Quantum free energy of three oscillators with biquadratic couplings at T = 1/2

With ħ and Boltzmann's constant 1, H = (p_x² + p_y² + p_z²)/2 + V on the whole of space, and V = (1/2)x² + y² + (1/2)z² + (1/4)x²y² + (1/4)y²z² + (1/4)x²z². Bound F = −T ln Z, where Z = tr e^(−H/T).

Bounds are rounded outwards (lower ones down, upper ones up), and the gaps between them come from the printed numbers.

Take a Gaussian state centred at 0 with covariances [1/2, 0, 0; 0, 1/3, 0; 0, 0, 1/2] in position and [5/7, 0, 0; 0, 6/7, 0; 0, 0, 5/7] in momentum. By Wick, ⟨x²y²⟩ = 1/6, ⟨x²z²⟩ = 1/4, ⟨y²z²⟩ = 1/6, ⟨x²⟩ = 1/2, ⟨y²⟩ = 1/3 and ⟨z²⟩ = 1/2, so ⟨H⟩ = 8/7 + 1/24 + 1/16 + 1/24 + 1/4 + 1/3 + 1/4 = 713/336. The covariances' product has eigenvalues (n + ½)² = 2/7, 5/14, 5/14, and those Bose occupations give the entropy S = Σ[(n + 1)ln(n + 1) − n ln n] ≈ 0.8100. Any state has ⟨H⟩ − TS ≥ F (Gibbs–Bogoliubov), so F ≤ 1.7171.

Oscillator states |n,m,l⟩ of frequencies 5/4, 3/2 and 5/4 have ⟨H⟩ = (2/15)nm + (4/25)nl + (2/15)ml + (703/600)n + (31/20)m + (703/600)l + 46/25, whose lowest values are 1.840, 3.012, 3.012, 3.390, 4.183, 4.183, 4.343. By Peierls's inequality their Boltzmann factors sum to at most Z, so all those with n, m, l ≤ 9 together give F ≤ 1.7186.

From below, V = (1/2)x² + y² + (1/2)z² + P with P = (1/4)(xy)² + (1/4)(yz)² + (1/4)(xz)² ≥ 0. Dropping P lowers every level, and leaves a harmonic well with floor 0 and ω² = 1, 1, 2. The floor plus Σ T ln(2 sinh(ω/2T)), about 0.4273 + 0.4273 + 0.6766, gives F ≥ 1.5312.

Now keep P, and let Π project on the harmonic well's states of few quanta. The levels of ΠHΠ bound F from above. Replacing P by the smaller PΠ(ΠPΠ)⁻¹ΠP (Bazley–Fox) bounds it from below, and changes only finitely many harmonic levels, so the rest sum exactly. Gaps are relative to the estimated mean energy above V's minimum, Δ ≈ 2.15.
quanta | states | F ≥ | F ≤ | gap/Δ | time
1 | 4 | 1.676 | 1.760 | 3.9% | <0.01 s
2 | 10 | 1.697 | 1.731 | 1.6% | <0.01 s
3 | 20 | 1.705 | 1.717 | 0.56% | 0.01 s
4 | 35 | 1.7083 | 1.7116 | 0.15% | 0.02 s
6 | 84 | 1.70926 | 1.70975 | 0.023% | 0.06 s
8 | 165 | 1.709369 | 1.709431 | 0.0029% | 0.2 s
11 | 364 | 1.7093833 | 1.7093866 | 0.00015% | 0.8 s
14 | 680 | 1.7093840 | 1.7093843 | 1.4×10⁻⁵% | 3 s
With 10 states the first levels lie in [1.833, 1.837], [2.96, 3.08], [2.96, 3.08], [3.36, 3.45], [4.03, 4.16], [4.14, 4.40], [4.20, 4.54].

These are the bounds on F over a range of temperatures, with each simple method's parameters chosen anew.
T | harmonic: F ≥ | 680 states | Gaussian: F ≤ | Peierls: F ≤
1 | 0.511 | [0.882, 0.883] | 0.920 | 0.911
1/2 | 1.531 | [1.709, 1.710] | 1.718 | 1.719
1/4 | 1.696 | [1.828, 1.829] | 1.834 | 1.835
1/8 | 1.707 | [1.833, 1.834] | 1.839 | 1.838